Ground-state phase diagram of the hard-core lattice gas on the square lattice

The infinite square lattice consists of the integer points (x, y), with metric R² = x² + y². Each site has an occupation n = 0 or 1, and H = Σ V nᵢnⱼ − Σ μ nᵢ, counting each pair once, with couplings labelled by symmetry class. No two particles may form a pair of class 1, 2, 3, 4 or 5.

class | R² | example | pairs per site
1 | 1 | (0,0) to (1,0) | 2
2 | 2 | (0,0) to (1,1) | 2
3 | 4 | (0,0) to (2,0) | 2
4 | 5 | (0,0) to (2,1) | 4
5 | 8 | (0,0) to (2,2) | 2
6 | 9 | (0,0) to (3,0) | 2
7 | 10 | (0,0) to (3,1) | 4
9 | 16 | (−3,0) to (1,0) | 2

Bound the ground-state energy per site, E₀, for all real V₆, V₇, V₉ and μ.

With spatial averages θ = ⟨n⟩ and P = ⟨nᵢnⱼ⟩, the energy per site is E = −μθ + 2V₆P₆ + 4V₇P₇ + 2V₉P₉. An inequality that holds in every state of a small cluster can be averaged over all the cluster's symmetry images. That makes it a linear constraint on these moments in any configuration, periodic or not. Below, a, b, c, … are the values on a cluster's sites, in order, and brackets give the classes of their pairs.

On the 5-site cluster a (0,−1), b (−3,0), c (0,0), d (1,0), e (0,1) [ac, ad, ae, cd, ce, de excluded; bc in class 6; ab, be in 7; bd in 9], L₁ = ⟨b(1−a)(1−c)(1−d)(1−e)⟩ = θ − P₆ − 2P₇ − P₉ ≥ 0.
On the 12-site cluster a (0,−1), b (1,−1), c (−1,0), d (0,0), e (1,0), f (2,0), g (−1,1), k (0,1), l (1,1), m (2,1), o (0,2), p (1,2) [58 pairs excluded; ao, bp, cf, gm in 6; ap, bo, cm, fg in 7], the integer N = a+b+c+d+e+f+g+k+l+m+o+p has ⟨N⟩ = 12θ and ⟨N²⟩ = 12θ + 8P₆ + 8P₇, so (N−1)(N−2) ≥ 0 gives L₂ = 1 − 12θ + 4P₆ + 4P₇ ≥ 0.
On a (1,−1), b (0,0), c (1,0), d (2,0), e (−1,1), f (0,1), g (1,1), k (2,1), l (3,1), m (0,2), o (1,2), p (2,2), r (1,3) [64 pairs excluded; ao, cr, ek, fl in 6; am, ap, bl, br, de, dr, ep, lm in 7; ar, el in 9], N = a+b+c+d+e+f+g+k+l+m+o+p+r has ⟨N⟩ = 13θ and ⟨N²⟩ = 13θ + 8P₆ + 16P₇ + 4P₉, so (N−1)(N−2) ≥ 0 gives L₃ = 1 − 13θ + 4P₆ + 8P₇ + 2P₉ ≥ 0.
On a (0,−1), b (1,−1), c (2,−1), d (−1,0), e (0,0), f (1,0), g (2,0), k (3,0), l (−1,1), m (0,1), o (1,1), p (2,1), r (3,1), s (0,2), t (1,2), u (2,2), add these lines, whose means follow the arrows:
  d + k + l + r − 2(a + b + c + e + f + g + m + o + p + s + t + u) → −20θ
  3(as + cu) + 2bt − (dg + ek + lp + mr) → 4P₆
  2(at + bs + bu + ct) − (ak + cd + dp + er + gl + km + lu + rs) → 0, in class 7
  −4(dk + lr) → −8P₉
  2(au + cs) − (ar + cl + du + ks) → 0, in a further class 8, with R² = 13
Over 50 allowed states the least sum is −2, so L₄ = 1 − 10θ + 2P₆ − 4P₉ ≥ 0.
On a (0,−1), b (1,−1), c (2,−1), d (−1,0), e (0,0), f (1,0), g (2,0), k (3,0), l (−1,1), m (0,1), o (1,1), p (2,1), r (3,1), s (−1,2), t (0,2), u (1,2), v (2,2), w (3,2), β (0,3), γ (1,3), ζ (2,3), add:
  −(e + f + g + m + o + p + t + u + v) → −9θ
  −(aβ + bγ + cζ + dk + lr + sw) → −6P₉
Over 146 allowed states the least sum is −1, so L₅ = 1 − 9θ − 6P₉ ≥ 0.
On a (1,−2), b (−1,−1), c (0,−1), d (1,−1), e (2,−1), f (3,−1), g (−1,0), k (0,0), l (1,0), m (2,0), o (3,0), p (−1,1), r (0,1), s (1,1), t (2,1), u (3,1), v (−1,2), w (0,2), β (1,2), γ (2,2), ζ (3,2), η (0,3), κ (1,3), ξ (2,3), add:
  −2(k + l + m + r + s + t + w + γ) → −16θ
  bv + fζ − 2dβ → 0, in class 6
  2(bw + fγ) − 2(cβ + eβ) → 0, in class 7
  −2(aβ + bf + cη + dκ + eξ + go + pu + vζ) → −16P₉
Over 284 allowed states the least sum is −2, so L₆ = 1 − 8θ − 8P₉ ≥ 0.

These, with the obvious P₆ ≥ 0, P₇ ≥ 0 and P₉ ≥ 0, enclose a polytope with 10 vertices. As E is linear, its least value at a vertex bounds E₀ from below.

vertex | k with Lₖ = 0 | θ | P₆ | P₇ | P₉ | E
I | 1 | 0 | 0 | 0 | 0 | 0
II | 1, 3, 5 | 1/9 | 1/9 | 0 | 0 | (2V₆ − μ)/9
III | 1, 2, 3, 4, 5 | 1/9 | 1/18 | 1/36 | 0 | (V₆ + V₇ − μ)/9
IV | 1, 2, 4 | 1/10 | 0 | 1/20 | 0 | (2V₇ − μ)/10
V | 2, 3 | 1/11 | 0 | 1/44 | 0 | (V₇ − μ)/11
VI | 1, 5, 6 | 1/12 | 1/24 | 0 | 1/24 | (V₆ + V₉ − μ)/12
VII | 1, 4, 5, 6 | 1/12 | 0 | 1/48 | 1/24 | (V₇ + V₉ − μ)/12
VIII | 2, 3, 4, 5, 6 | 1/12 | 0 | 0 | 1/24 | (V₉ − μ)/12
IX | 3 | 1/13 | 0 | 0 | 0 | −μ/13
X | 1, 6 | 1/16 | 0 | 0 | 1/16 | (2V₉ − μ)/16

Periodic structures realize these:
I: the empty lattice.
II: particles only at (0,0), with periods (3,0), (0,3) (9-site 3×3 cell).
III: particles only where 3x − y ≡ 0 mod 9 (9-site cell).
IV: particles only where 3x − y ≡ 0 mod 10 (10-site √10×√10 cell).
V: particles only where 3x − y ≡ 0 mod 11 (11-site cell).
VI: particles only where 4x + 3y ≡ 0 mod 12 (12-site cell).
VII: particles only where 3x − y ≡ 0 mod 12 (12-site cell).
VIII: particles only where 3x + 2y ≡ 0 mod 12 (12-site cell).
IX: particles only where 3x + 2y ≡ 0 mod 13 (13-site √13×√13 cell).
X: particles only at (0,0), with periods (4,0), (0,4) (16-site 4×4 cell).

As all 10 are realized, the bound is always exact. A realized vertex is a ground state wherever no adjacent vertex (in brackets) is lower, for example:
VIII: 8V₆ ≥ 3V₉ + μ (II), 4V₆ + 4V₇ ≥ 3V₉ + μ (III), 12V₇ ≥ 5V₉ + μ (IV), 12V₇ ≥ 11V₉ + μ (V), V₆ ≥ 0 (VI), V₇ ≥ 0 (VII), μ ≥ 13V₉ (IX), 2V₉ + μ ≥ 0 (X).
IX: μ ≥ 0 (I), 13V₆ ≥ 2μ (II), 13V₇ ≥ 2μ (V), 13V₉ ≥ μ (VIII).
X: μ ≥ 2V₉ (I), 4V₆ ≥ 2V₉ + μ (VI), 4V₇ ≥ 2V₉ + μ (VII), 2V₉ + μ ≤ 0 (VIII).

The last table starts from the box in which each moment has its own range, and admits the Lₖ by cluster size. It counts the region's vertices and those that a structure realizes. The searches whose results were kept took 0.3 s, with candidate clusters and inequalities already listed.

inequalities | vertices | realized | relative volume
none | 16 | 1 | 673000
up to 5 sites | 5 | 1 | 14000
up to 12 sites | 5 | 2 | 1.22
up to 13 sites | 9 | 7 | 1.12
up to 16 sites | 9 | 7 | 1.05
up to 21 sites | 9 | 8 | 1.004
up to 24 sites | 10 | 10 | 1.000